Two bosons and an impurity in a one-dimensional trap

Two identical bosons A of mass 1 and an atom B of mass 1 move on a continuous line, each in a harmonic trap with ħ = ω = 1. Pairs repel by gδ(x − x′), with g(AA) = 5 and g(AB) = 1. E is the lowest level of even parity of the internal motion, without the centre of mass's ½.

Bounds are rounded outwards (lower ones down, upper ones up). Gaps come from the printed numbers.

In mass-scaled coordinates this is a plane oscillator, where a pair of reduced mass μ makes a δ line of strength γ = g√μ: 5√(1/2) = 3.5355 for AA and 1√(1/2) = 0.70711 for AB. Each ordering fills a wedge of angle φ, with cos²φ = (1/2) × (1/2)/1² = 1/4 (60.00°) for AAB and cos²φ = (1/2) × (1/2)/1² = 1/4 (60.00°) for ABA. Free levels are 1, 3, 3, 5, 5, 5, 7, 7, …, and hard cores on all three pairs give 1 + 180°/60.00° in AAB, so 1 ≤ E ≤ 4.

In the free state with (0, 0) quanta along and across AA, √π V = 3.5355 + 2 × 0.70711 ≈ 4.950, so first order estimates 1 + 4.950/√π = 3.793.

Weinstein weakens each line by letting it act on only n Hermite modes. With G their free resolvent, each negative eigenvalue of 1/γ + G(ε) is a level lifted above ε. Take ε = 2.08 and the mode exp(−x²/2), which leaves 1.58 for the motion across. On one line G = Γ(−0.54)/2Γ(−0.04) = 0.0696. Between lines √π G = Σⱼ C(2j, j) 4⁻ʲ cos²ʲφ/(2j + 1 − ε):
AA and AB: −1/1.08 + (1/8)/0.92 + (3/128)/2.92 + (5/1024)/4.92 + 0.00107/6.92 + …, so the whole series gives G = −0.4405
AB and the other AB: −1/1.08 + (1/8)/0.92 + (3/128)/2.92 + (5/1024)/4.92 + 0.00107/6.92 + …, so G = −0.4405.
On AA and the normalized sum of the AB modes (whose coupling to AA gains √2), 1/γ + G = [[0.2828 + 0.0696, −0.6230], [−0.6230, 1.4142 + 0.0696 − 0.4405]], with eigenvalues −0.015 and 1.41. Of one free level under 2.08, none can stay, so E ≥ 2.08. At 2.13, [[0.395, −0.584], [−0.584, 1.114]] lifts zero of one, too few.

Rayleigh–Ritz with polynomials in each wedge's polar coordinates gives upper bounds. Gaps are relative to the shift from 1, about 1.27.
n | trial functions | lower | upper | gap | time
1 | 6 | 2.08 | 2.29 | 17% | 70 ms
2 | 15 | 2.247 | 2.269 | 1.7% | 70 ms
4 | 45 | 2.2642 | 2.2683 | 0.32% | 80 ms
8 | 91 | 2.2672 | 2.2683 | 0.087% | 0.11 s
16 | 191 | 2.26795 | 2.26829 | 0.027% | 0.21 s
32 | 305 | 2.26817 | 2.26829 | 0.0094% | 0.49 s
So 2.26817 ≤ E ≤ 2.26829. Eight modes give 1.593 without AA (whose trial ⟨V⟩ is 0.189) and 1.726 without AB (whose trial ⟨V⟩ is 0.430).

The same methods enclose the other low levels of this symmetry.
level | free | bounds (lower at n = 8) | all cores hard
second | 3 | [3.701139, 3.701169] | 1 + 180°/60.00° ≈ 4.000 in ABA
third | 3 | [4.1337, 4.1365] | 3 + 180°/60.00° ≈ 6.000 in AAB
fourth | 5 | [5.632777, 5.632869] | 3 + 180°/60.00° ≈ 6.000 in ABA
fifth | 5 | [5.846517, 5.846523] | 1 + 360°/60.00° ≈ 7.000 in AAB
sixth | 5 | [6.0390, 6.0439] | 5 + 180°/60.00° ≈ 8.000 in AAB

Scaling all couplings:
g(AA), g(AB) | lower at n = 16 | upper
0.5, 0.1 | 1.2497058 | 1.2497106
2.5, 0.5 | 1.86539 | 1.86555
10, 2 | 2.71657 | 2.71696
50, 10 | 3.606929 | 3.606992